Pairing of 20 active protons in the orbits above ²⁰⁸Pb: quasi-spin bounds

Above a frozen core, the model keeps five levels (h9/2, f7/2, i13/2, f5/2, p3/2) at ε = 0, 0.9, 1.6, 2.8, 3.1 MeV, with room for Ω = 5, 4, 7, 3, 2 time-reversed pairs. All 20 protons are paired (seniority 0). With p_j pairs in level j, and S₊ = Σ S_j₊ creating a pair in any state,
H = 1.8 p₂ + 3.2 p₃ + 5.6 p₄ + 6.2 p₅ − G S₊S₋, G = 0.15 MeV.
Bound the lowest energy E in this sector.

Bounds are rounded outwards (lower ones down, upper ones up), and the terms that go into them to the safe side. Gaps come from the printed numbers, unless stated otherwise.

The levels are quasi-spins 5/2, 2, 7/2, 3/2, 1, with S_j₊S_j₋ = p_j(Ω_j − p_j + 1). The Fermi sea p = (5, 4, 1, 0, 0) gives E ≤ 10.4 − 0.15·(5·1 + 4·1 + 1·7) = 8. The total quasi-spin is ≤ 21/2, so its Casimir gives S₊S₋ ≤ 10·12 = 120 and E ≥ 10.4 − 0.15·120 = −7.6. The state φ that attains 120 fills each level to 10/21, and has energy (10/21)·58.8 − 18 ≤ 10.00.

Pair vibrations (RPA). Close the lowest two levels, with nine pairs and energy 7.2. Let b = S_j₋/√Ω_j above and S_j₊/√Ω_j below. Then b†b is at most the number of excitations and [b, b†] ≤ 1, so Bogoliubov's sum of squares for true bosons, if stable, still bounds H from below. Give the bosons the coupling 0.052, and bound the other 0.098 of G by the Casimir. The modes solve
5/z + 4/(z − 1.8) + 7/(3.2 − z) + 3/(5.6 − z) + 2/(6.2 − z) = 1/0.052.
At z = 2.501 the left side is at most 1.9993 + 5.7062 + 10.0144 + 0.9681 + 0.5407 < 1/0.052, so this chemical potential is stable, and the roots below that are ≤ 0.27 and 2.321. Their shifts from the closed levels give the zero-point energy, and the extra pair counts at the chemical potential, so E ≥ 7.2 + 2.501 − (0.27 − 0) − (2.321 − 1.8) − 0.098·120 ≥ −2.85.

Cauchy–Schwarz. With weights w = 0.25, 0.23, 0.33, 0.12, 0.07 of sum 1, S₊S₋ ≤ Σ S_j₊S_j₋/w_j, so H ≥ Σ f_j(p_j) with convex f_j:
f₁ = −(0.15/0.25) p(6 − p), increments −3.00, −1.80, −0.60, 0.60, 1.80
f₂ = 1.8 p − (0.15/0.23) p(5 − p), increments −0.81, 0.50, 1.80, 3.10
f₃ = 3.2 p − (0.15/0.33) p(8 − p), increments 0.02, 0.93, 1.84, 2.75, 3.65, 4.56, 5.47
f₄ = 5.6 p − (0.15/0.12) p(4 − p), increments 1.85, 4.35, 6.85
f₅ = 6.2 p − (0.15/0.07) p(3 − p), increments 1.91, 6.20
The 10 smallest increments end at 1.80 (next: 1.84) and give p = (5, 3, 2, 0, 0), so E ≥ −3 + 1.486 + 0.945 + 0 + 0 ≥ −0.57.

Two-level pieces. Write H as a sum of four pieces, each with one step of the spectrum and a share of G, so that E is at least the sum of their minima. With q pairs above level k, a piece is tridiagonal in q, for two quasi-spins that Perron–Frobenius makes maximal.
k | piece | quasi-spins | q | lowest ≥
1 | 1.8 q − 0.0435 S₊S₋ | 5/2, 8 | 5 to 10 | 5.754
2 | 1.4 q − 0.0585 S₊S₋ | 9/2, 6 | 1 to 10 | −1.180
3 | 2.4 q − 0.0465 S₊S₋ | 8, 5/2 | 0 to 5 | −3.608
4 | 0.6 q − 0.0015 S₊S₋ | 19/2, 1 | 0 to 2 | −0.151
Piece 1 has diagonal (6.1725, 7.581, 9.1635, 10.92, 12.8505, 14.955) and off-diagonal −0.0435·(√330, √560, √648, 24, √350). Shifted by −5.754, its pivots are 0.419, 0.335, 0.245, 0.170, 0.677, 8.2 > 0.
Piece 3 has diagonal (−3.255, −1.1805, 1.08, 3.5265, 6.159, 8.9775) and off-diagonal −0.0465·(√350, 24, √648, √560, √330). Shifted by 3.608, its pivots are 0.353, 0.284, 0.297, 2.41, 9.27, 13 > 0.
Piece 4 has diagonal (−0.15, 0.4485, 1.053) and off-diagonal −0.0015·(√200, √198). Shifted by 0.151, its pivots are 0.00100, 0.150, 1.2 > 0.
Summing all four, E ≥ 0.81.

Barta. No off-diagonal element of H is positive, so E is at least the least local energy Hψ/ψ of any ψ > 0. With the amplitude Π x_j^p_j on each placement of the 10 pairs, Hψ/ψ = Σ 2ε_j p_j − G[10 + (Σ p_j/x_j)(Σ (Ω_j − p_j) x_j)]. For x = 1, 0.713, 0.404, 0.261, 0.236, the five lowest of the 311 fillings p and the highest are
(0, 0, 7, 1, 2): 40.4 − 0.15·(10 + 29.633·8.374) ≥ 1.67
(5, 4, 1, 0, 0): 10.4 − 0.15·(10 + 13.086·3.679) ≥ 1.67
(0, 0, 5, 3, 2): 45.2 − 0.15·(10 + 32.346·8.66) ≥ 1.68
(5, 0, 5, 0, 0): 16 − 0.15·(10 + 17.377·4.915) ≥ 1.68
(0, 0, 7, 2, 1): 39.8 − 0.15·(10 + 29.227·8.349) ≥ 1.69
(1, 4, 0, 3, 2): 36.4 − 0.15·(10 + 26.579·6.828) ≥ 7.67
So E ≥ 1.67.

The projected BCS state (S₁₊ + 0.57 S₂₊ + 0.33 S₃₊ + 0.16 S₄₊ + 0.14 S₅₊)¹⁰|0⟩/10! has a squared norm of about 0.277, the t¹⁰ coefficient of (1 + t)⁵ (1 + 0.3249 t)⁴ (1 + 0.1089 t)⁷ (1 + 0.0256 t)³ (1 + 0.0196 t)². It has ⟨p⟩ ≈ 4.30, 2.61, 2.57, 0.340, 0.177 and, from unrounded values, Σ 2ε_j⟨p_j⟩ ≤ 15.9422 and ⟨S₊S₋⟩ ≥ 84.3423, so E ≤ 15.9422 − 0.15·84.3423 ≤ 3.291. Barta's least and greatest local energies Hψ/ψ for a converged ψ > 0 (311 components, 20 ms) give 3.275 ≤ E ≤ 3.276, with ⟨p⟩ ≈ 4.29, 2.61, 2.58, 0.341, 0.178. That upper bound is a gain of 4.724 MeV on the sea, of which this projected state misses 0.32%.

The column G = 0.15 gives the gap from each lower bound above to 3.276, as a share of that gain. The other two use their own gains, and retuned, unrounded bounds.
method | G = 0.0375 | G = 0.15 | G = 0.6 | time
Casimir | 2622% | 230% | 34% | <1 ms
bosons | 33% | 130% | 24% | 0.1 s
Cauchy–Schwarz | 794% | 81% | 48% | 50 ms
two-level pieces | 295% | 52% | 2.4% | 80 ms
Barta | 262% | 34% | 1.9% | 30 ms